Adsorbed layer on the checkerboard lattice, with V₁, V₂, V₂′ and W

The infinite checkerboard lattice consists of the integer points (x, y) with x + y odd, with metric R² = x² + y². Only symmetries that also keep the grid of points with x and y both even count. Each site has an occupation n = 0 or 1, and H = Σ V nᵢnⱼ + Σ W nᵢnⱼnₖ, counting each pair once, with couplings labelled by symmetry class. The particles model adatoms on the bridge sites of an fcc(100) face, ignoring any lower symmetry of the substrate. W acts on every image of the right triangle (−1,0), (1,0), (0,1) (2 per site).

class | R² | example | pairs per site
1 | 2 | (1,0) to (0,1) | 2
2 | 4 | (−1,0) to (1,0) | 1
2′ | 4 | (0,1) to (2,1) | 1

Bound the least energy per site E₀ at each coverage θ from 0 to 1, for (V₁, V₂, V₂′, W) = (6, 1, 3, −1), (5, −2, 3, −1), (4, 3, 3, 1), (5, 4, −4, 1), (6, −2, 3, 2), (20, 3, −6, −2), (20, 13, 2, 6), (12, 7, 7, −4), (3, 1, 3, −1) and (4, −2, −2, 1).

With spatial averages θ = ⟨n⟩, P = ⟨nᵢnⱼ⟩ and T = ⟨nᵢnⱼnₖ⟩, the energy per site is E = 2V₁P₁ + V₂P₂ + V₂′P₂′ + 2WT. An inequality that holds in every state of a small cluster can be averaged over all the cluster's symmetry images. That makes it a linear constraint on these moments in any configuration, periodic or not. Below, a, b, c, … are the values on a cluster's sites, in order, and brackets give the classes of their pairs. Coexisting domains of two structures attain the chord between their points (θ, E). Kanamori's method proves a chord to be E₀ by writing E minus the chord as a sum of nonnegative terms.

For (6, 1, 3, −1), E = 12P₁ + P₂ + 3P₂′ − 2T. A search of periodic cells suggests these structures, with moments (θ, P₁, P₂, P₂′, T):
I: the empty lattice; (0, 0, 0, 0, 0); E = 0
II: particles only at (0,1), with periods (2,2), (2,−2) (4-site √2×√2 cell); (1/4, 0, 0, 0, 0); E = 0
III: particles only where x ≡ 0 mod 2 (2-site cell); (1/2, 0, 1/2, 1/2, 0); E = 2
IV: vacancies only where y ≡ 0 mod 4 (4-site cell); (3/4, 1/2, 3/4, 1/2, 1/2); E = 29/4
V: the full lattice; (1, 1, 1, 1, 1); E = 14

On the right triangle a (−1,0), b (1,0), c (0,1) [ac, bc in class 1; abc in T], ⟨ac(1−b) + bc(1−a)⟩ = 2P₁ − 2T, so L₁ = P₁ − T ≥ 0.
Chord I–II is exact, as E = 2L₁ + 10P₁ + P₂ + 3P₂′ ≥ 0.
On the square a (1,0), b (0,1), c (2,1), d (1,2) [ab, ac, bd, cd in class 1; ad, bc in 2′], the integer N = a+b+c+d has ⟨N⟩ = 4θ and ⟨N²⟩ = 4θ + 8P₁ + 4P₂′, so (N−1)(N−2) ≥ 0 gives L₂ = 1 − 4θ + 4P₁ + 2P₂′ ≥ 0.
On the square a (0,−1), b (−1,0), c (1,0), d (0,1) [ab, ac, bd, cd in 1; ad, bc in 2], N = a+b+c+d has ⟨N⟩ = 4θ and ⟨N²⟩ = 4θ + 8P₁ + 4P₂, so (N−1)(N−2) ≥ 0 gives L₃ = 1 − 4θ + 4P₁ + 2P₂ ≥ 0.
Chord II–III is exact, as E − (8θ − 2) = 2L₁ + (3/2)L₂ + (1/2)L₃ + 2P₁ ≥ 0.
On (1,0), (0,1) [in class 1], L₄ = ⟨(1−a)(1−b)⟩ = 1 − 2θ + P₁ ≥ 0.
On (−1,0), (1,0), (0,1) [ac, bc in 1; ab in 2; abc in T], L₅ = ⟨(1−a)(1−b)(1−c)⟩ = 1 − 3θ + 2P₁ + P₂ − T ≥ 0.
On the sites of L₂, N = a+b+c+d has ⟨N⟩ = 4θ and ⟨N²⟩ = 4θ + 8P₁ + 4P₂′, so (N−2)(N−3) ≥ 0 gives L₆ = 3 − 8θ + 4P₁ + 2P₂′ ≥ 0.
Chord III–IV is exact, as E − (21θ − 17/2) = L₁ + 3L₄ + L₅ + (3/2)L₆ ≥ 0.
On (0,1), (2,1) [in class 2′], L₇ = ⟨(1−a)(1−b)⟩ = 1 − 2θ + P₂′ ≥ 0.
Chord IV–V is exact, as E − (27θ − 13) = L₁ + 9L₄ + L₅ + 3L₇ ≥ 0.

So at chemical potential μ the ground state has θ = 1/4 for 0 < μ < 8, θ = 1/2 for 8 < μ < 21 and θ = 3/4 for 21 < μ < 27. A linear program at fixed θ also bounds E₀, starting from the range that the one-site moment leaves each term alone (Fréchet's inequalities). The table gives its bound at the θ of II, III and IV as larger clusters are admitted, and the worst gap there, relative to the 7/4 by which III beats a random arrangement with the same θ, which has E = 15/4.

θ | 1/4 | 1/2 | 3/4 | gap
each term alone (Fréchet) | −1/2 | −1 | 13/2 | 171%
plus L on ≤ 3 sites | 0 | 1/2 | 29/4 | 86%
plus L on ≤ 4 sites | 0 | 2 | 29/4 | 0

For (5, −2, 3, −1), E = 10P₁ − 2P₂ + 3P₂′ − 2T. The candidates are:
I: θ = 0, E = 0
VI: particles only where y ≡ 0 mod 4 (4-site cell); (1/4, 0, 1/4, 0, 0); E = −1/2
III: θ = 1/2, E = 1/2
IV: θ = 3/4, E = 4
V: θ = 1, E = 9

On (−1,0), (1,0) [in class 2], L₈ = ⟨b(1−a)⟩ = θ − P₂ ≥ 0.
Chord I–VI is exact, as E + 2θ = 2L₁ + 2L₈ + 8P₁ + 3P₂′ ≥ 0.
Chord VI–III is exact, as E − (4θ − 3/2) = 2L₁ + (3/2)L₂ + 2L₈ + 2P₁ ≥ 0.
Chord III–IV is exact, as E − (14θ − 13/2) = 2L₁ + 2L₄ + (3/2)L₆ + 2L₈ ≥ 0.
Chord IV–V is exact, as E − (20θ − 11) = 2L₁ + 8L₄ + 3L₇ + 2L₈ ≥ 0.
So θ = 1/4 for −2 < μ < 4, θ = 1/2 for 4 < μ < 14 and θ = 3/4 for 14 < μ < 20.

For (4, 3, 3, 1), E = 8P₁ + 3P₂ + 3P₂′ + 2T. The candidates are:
I: θ = 0, E = 0
II: θ = 1/4, E = 0
VII: particles only where x + y ≡ 1 mod 4 (4-site √2×√2 cell); (1/2, 1/4, 0, 0, 0); E = 2
VIII: vacancies only at (0,1), with periods (2,2), (2,−2) (4-site √2×√2 cell); (3/4, 1/2, 1/2, 1/2, 1/4); E = 15/2
V: θ = 1, E = 16

Chord I–II is exact, as E = 8P₁ + 3P₂ + 3P₂′ + 2T ≥ 0.
Chord II–VII is exact, as E − (8θ − 2) = (3/2)L₂ + (1/2)L₃ + 2P₂ + 2T ≥ 0.
On the sites of L₁, L₉ = ⟨c(1−a)(1−b)⟩ = θ − 2P₁ + T ≥ 0.
On the sites of L₃, N = a+b+c+d has ⟨N⟩ = 4θ and ⟨N²⟩ = 4θ + 8P₁ + 4P₂, so (N−2)(N−3) ≥ 0 gives L₁₀ = 3 − 8θ + 4P₁ + 2P₂ ≥ 0.
Chord VII–VIII is exact, as E − (22θ − 9) = (3/2)L₆ + 2L₉ + (3/2)L₁₀ ≥ 0.
Chord VIII–V is exact, as E − (34θ − 18) = 12L₄ + 3L₅ + 3L₇ + 5L₉ ≥ 0.
So θ = 1/4 for 0 < μ < 8, θ = 1/2 for 8 < μ < 22 and θ = 3/4 for 22 < μ < 34.

For (5, 4, −4, 1), E = 10P₁ + 4P₂ − 4P₂′ + 2T. The candidates are:
I: θ = 0, E = 0
IX: particles only where y ≡ 1 mod 4 (4-site cell); (1/4, 0, 0, 1/4, 0); E = −1
III: θ = 1/2, E = 0
X: vacancies only where y ≡ 1 mod 4 (4-site cell); (3/4, 1/2, 1/2, 3/4, 1/4); E = 9/2
V: θ = 1, E = 12

On the sites of L₇, L₁₁ = ⟨b(1−a)⟩ = θ − P₂′ ≥ 0.
Chord I–IX is exact, as E + 4θ = 4L₁₁ + 10P₁ + 4P₂ + 2T ≥ 0.
Chord IX–III is exact, as E − (4θ − 2) = 2L₃ + 4L₁₁ + 2P₁ + 2T ≥ 0.
On the sites of L₅, ⟨a(1−b)(1−c) + b(1−a)(1−c)⟩ = 2θ − 2P₁ − 2P₂ + 2T, so L₁₂ = θ − P₁ − P₂ + T ≥ 0.
Chord III–X is exact, as E − (18θ − 9) = 3L₁₀ + 4L₁₁ + 2L₁₂ ≥ 0.
Chord X–V is exact, as E − (30θ − 18) = 14L₄ + 4L₅ + 6L₉ + 4L₁₁ ≥ 0.
So θ = 1/4 for −4 < μ < 4, θ = 1/2 for 4 < μ < 18 and θ = 3/4 for 18 < μ < 30.

For (6, −2, 3, 2), E = 12P₁ − 2P₂ + 3P₂′ + 4T. The candidates are:
I: θ = 0, E = 0
VI: θ = 1/4, E = −1/2
III: θ = 1/2, E = 1/2
VIII: θ = 3/4, E = 15/2
V: θ = 1, E = 17

Chord I–VI is exact, as E + 2θ = 2L₈ + 12P₁ + 3P₂′ + 4T ≥ 0.
Chord VI–III is exact, as E − (4θ − 3/2) = (3/2)L₂ + 2L₈ + 6P₁ + 4T ≥ 0.
Chord III–VIII is exact, as E − (28θ − 27/2) = 6L₄ + (3/2)L₆ + L₁₀ + 4L₁₂ ≥ 0.
Chord VIII–V is exact, as E − (38θ − 21) = 18L₄ + 3L₇ + 2L₉ + 2L₁₂ ≥ 0.
So θ = 1/4 for −2 < μ < 4, θ = 1/2 for 4 < μ < 28 and θ = 3/4 for 28 < μ < 38.

For (20, 3, −6, −2), E = 40P₁ + 3P₂ − 6P₂′ − 4T. The candidates are:
I: θ = 0, E = 0
IX: θ = 1/4, E = −3/2
III: θ = 1/2, E = −3/2
V: θ = 1, E = 33

Chord I–IX is exact, as E + 6θ = 4L₁ + 6L₁₁ + 36P₁ + 3P₂ ≥ 0.
Chord IX–III is exact, as E + 3/2 = 4L₁ + (3/2)L₃ + 6L₁₁ + 30P₁ ≥ 0.
Chord III–V is exact, as E − (69θ − 36) = L₁ + 33L₄ + 3L₅ + 6L₁₁ ≥ 0.
So θ = 1/4 for −6 < μ < 0 and θ = 1/2 for 0 < μ < 69.

For (20, 13, 2, 6), E = 40P₁ + 13P₂ + 2P₂′ + 12T. The candidates are:
I: θ = 0, E = 0
II: θ = 1/4, E = 0
III: θ = 1/2, E = 15/2
VIII: θ = 3/4, E = 61/2
V: θ = 1, E = 67

Chord I–II is exact, as E = 40P₁ + 13P₂ + 2P₂′ + 12T ≥ 0.
Chord II–III is exact, as E − (30θ − 15/2) = L₂ + (13/2)L₃ + 10P₁ + 12T ≥ 0.
On the square a (0,−1), b (−1,0), c (1,0), d (0,1), add these lines, whose means follow the arrows:
  a + b + c + d → 4θ
  −2(ab + ac + bd + cd) → −8P₁
  −2(ad + bc) → −4P₂
  3(abc + abd + acd + bcd) → 12T
Over 2⁴ states the least sum is 0, so L₁₃ = θ − 2P₁ − P₂ + 3T ≥ 0.
Chord III–VIII is exact, as E − (92θ − 77/2) = 10L₄ + L₆ + (17/2)L₁₀ + 4L₁₃ ≥ 0.
Chord VIII–V is exact, as E − (146θ − 79) = 64L₄ + 13L₅ + 2L₇ + 25L₉ ≥ 0.
So θ = 1/4 for 0 < μ < 30, θ = 1/2 for 30 < μ < 92 and θ = 3/4 for 92 < μ < 146.

For (12, 7, 7, −4), E = 24P₁ + 7P₂ + 7P₂′ − 8T. The candidates are:
I: θ = 0, E = 0
II: θ = 1/4, E = 0
VII: θ = 1/2, E = 6
IV: θ = 3/4, E = 67/4
V: θ = 1, E = 30

Chord I–II is exact, as E = 8L₁ + 16P₁ + 7P₂ + 7P₂′ ≥ 0.
On the sites of L₁₃, add:
  −4(a + b + c + d) → −16θ
  4(ab + ac + bd + cd) → 16P₁
  4(ad + bc) → 8P₂
  −3(abc + abd + acd + bcd) → −12T
Over 2⁴ states the least sum is −4, so L₁₄ = 1 − 4θ + 4P₁ + 2P₂ − 3T ≥ 0.
Chord II–VII is exact, as E − (24θ − 6) = (10/3)L₂ + (8/3)L₁₄ + (5/3)P₂ + (1/3)P₂′ ≥ 0.
Chord VII–IV is exact, as E − (43θ − 31/2) = 5L₅ + (5/2)L₆ + 2L₇ + L₁₄ ≥ 0.
Chord IV–V is exact, as E − (53θ − 23) = L₁ + 9L₄ + 7L₅ + 7L₇ ≥ 0.
So θ = 1/4 for 0 < μ < 24, θ = 1/2 for 24 < μ < 43 and θ = 3/4 for 43 < μ < 53. At θ = 1/2 the linear program's bound, with Fréchet's inequalities always kept, drops from 6 to 23/4 without L₁₄. No other single L matters there.

For (3, 1, 3, −1), E = 6P₁ + P₂ + 3P₂′ − 2T. The candidates are:
I: θ = 0, E = 0
II: θ = 1/4, E = 0
XI: particles only where 2x + y ≡ 0, 1, 3, 4 mod 8 (8-site cell); (1/2, 1/4, 3/8, 0, 1/4); E = 11/8
IV: θ = 3/4, E = 17/4
V: θ = 1, E = 8

Chord I–II is exact, as E = 2L₁ + 4P₁ + P₂ + 3P₂′ ≥ 0.
Chord II–XI is exact, as E − ((11/2)θ − 11/8) = (1/2)L₁ + (7/8)L₂ + (1/2)L₁₄ + (5/4)P₂′ ≥ 0.
Chord XI–IV is exact, as E − ((23/2)θ − 35/8) = (1/2)L₁ + (7/8)L₆ + (5/4)L₇ + (1/2)L₁₄ ≥ 0.
Chord IV–V is exact, as E − (15θ − 7) = L₁ + 3L₄ + L₅ + 3L₇ ≥ 0.
So θ = 1/4 for 0 < μ < 11/2, θ = 1/2 for 11/2 < μ < 23/2 and θ = 3/4 for 23/2 < μ < 15. At θ = 1/2 the linear program's bound drops from 11/8 to 4/3 without L₁ and 5/4 without L₁₄. No other single L matters there.

For (4, −2, −2, 1), E = 8P₁ − 2P₂ − 2P₂′ + 2T. The candidates are:
I: θ = 0, E = 0
III: θ = 1/2, E = −2
V: θ = 1, E = 6

Chord I–III is exact, as E + 4θ = 2L₈ + 2L₁₁ + 8P₁ + 2T ≥ 0.
Chord III–V is exact, as E − (16θ − 10) = 10L₄ + 2L₁₁ + 2L₁₂ ≥ 0.
So θ = 1/2 for −4 < μ < 16.

The searches whose results were kept took 0.6 s.